Closed-walk bounds for the Γ-matrix Kitaev model on the pendant-spin square-kagome lattice, K = (1, 3, 3, 1)

Spins 3/2, each with five anticommuting Hermitian matrices Γ that square to 1, sit on the infinite square-kagome lattice with one extra site hanging from every site. Its 2D cell has twelve sites (A1, A2, B1 to B4, C1, C2, D1 to D4), and B3(0,−1) is B3 shifted by (0,−1) cells. Each cell's 18 bonds form four symmetry classes:
class 1, K₁ = 1: A1–B1, A1–B2, A1–B3(0,−1), A1–B4(0,−1), A2–B1(−1,0), A2–B2, A2–B3(−1,0), A2–B4 (making a connected net)
class 2, K₂ = 3: B1–B2, B1–B3, B2–B4, B3–B4 (making squares)
class 3, K₃ = 3: A1–C2, A2–C1 (to the pendant sites, making dimers)
class 4, K₄ = 1: B1–D1, B2–D3, B3–D4, B4–D2 (to the pendant sites, making dimers)
A site uses a different Γ for each of its bonds in H = Σ K ΓᵢΓⱼ. Bound the ground-state energy per site, e, without assuming a flux sector.

Bounds are rounded outwards (lower ones down, upper ones up). Gaps come from the printed bounds.

Kitaev's mapping turns H into free Majorana fermions with conserved bond signs uᵢⱼ = −uⱼᵢ = ±1. For the best signs, e = −⟨|ε|⟩/2, averaged over the eigenvalues ε of Mᵢⱼ = iKuᵢⱼ. Row sums show |ε| ≤ 9. The moments μₙ = ⟨εⁿ⟩ count closed walks, and odd loops cancel against their reverses. Let w₁, w₂, w₃, w₄, w₅ be the mean product of iu around these loops, from −1 (π flux) to 1:
w₁: B1–B2–B4–B3, one square a cell
w₂: A1–B1–B3–B4–A2–B2, four hexagons a cell
w₃: A1–B1–B3–A1(0,1)–B4–B2, two hexagons a cell
w₄: A1–B1–A2(1,0)–B3–A1(0,1)–B4–A2–B2, one octagon a cell
w₅: A1–B1–A2(1,0)–B2(1,0)–A1(1,0)–B4(1,−1)–A2(1,−1)–B3(0,−1), one octagon a cell
With ΣK² = 13 at A1, 21 at B1, 9 at C1 and 1 at D1,
  μ₂ = 11
  μ₄ = 295 + 54w₁
  μ₆ = 9953 + 3888w₁ + 36w₂ + 18w₃
  μ₈ = 374245 + 212112w₁ + 3360w₂ + 1680w₃ + (4/3)w₄ + (4/3)w₅

Cauchy–Schwarz gives e ≥ −√μ₂/2 ≥ −1.6584. An even polynomial that touches t = |ε| from above at 2 and 11/2 uses more:
  130196 + 46533t² − 1272t⁴ + 16t⁶ − 148500t = (t − 2)²(2t − 11)²(269 + 60t + 4t²) ≥ 0.
Averaging gives 148500⟨|ε|⟩ ≤ 426067 − 6480w₁ + 576w₂ + 288w₃, which is at most 433411, at w₁ = −1, w₂ = 1 and w₃ = 1. So e ≥ −39401/27000 > −1.4593.

For a trial sector, take u = 1 along each bond as listed, but −1 on A2–B2 and B1–B2, repeated in every cell. Then w₁ = −1, w₂ = 1, w₃ = 1, w₄ = −1 and w₅ = −1, and this sector has μ₄ = 241 and μ₆ = 6119. Hölder's inequality gives e ≤ −√(μ₂³/μ₄)/2 ≤ −1.1750, and polynomials under |ε| of degree 8, 12 and 60 give −1.2735, −1.2939 and −1.3287. An uncertified band sum is −1.3287.

Any even polynomial above |ε| on [0, 9] bounds e from below once every loop is given its worst flux. A linear program picks one of each degree, and Sturm's theorem checks it. The last two columns describe the uncertified optimum, and like the gap they use the loop relations.
degree | loop types | e ≥ | with loop relations | relative gap to −1.3287 | touches at t | w₁, w₂, w₃, w₄
2 | 0 | −1.6584 | −1.6584 | 25% | 3.3 | –
4 | 1 | −1.5948 | −1.5948 | 20% | 3.0, 9.0 | −1
6 | 3 | −1.4526 | −1.4526 | 9.3% | 1.8, 5.3 | −0.83, 1, 1
8 | 5 | −1.4407 | −1.4407 | 8.4% | 1.6, 5.0, 9.0 | −1, 1, 1, −1
10 | 14 | −1.4100 | −1.4056 | 5.8% | 1.2, 4.3, 5.7 | −0.90, 0.05, −0.80, −0.70
12 | 62 | −1.4027 | −1.3978 | 5.2% | 1.1, 4.0, 5.6, 9.0 | −0.89, −0.22, −0.22, 0.44
14 | 243 | −1.3771 | −1.3698 | 3.1% | 0.7, 3.2, 5.1, 6.3 | −0.94, 0.94, 0.94, −0.94
The 6008 loop relations at degree 14 are among the linear inequalities that follow when two loops' signs fix that of a third.

The best lower bound is the table's entry for degree 14 with loop relations, from a separate polynomial that isn't printed. So −1.3698 ≤ e ≤ −1.3287. At degree 14 with the loop relations, w₁ ≥ 0 would force e ≥ −1.3282, so over 50% of those squares have π flux. The 0.0411 between the bounds is too wide for this energy argument to fix the sign of w₂ or w₃. Only w₁, w₂ and w₃ were tested in this way.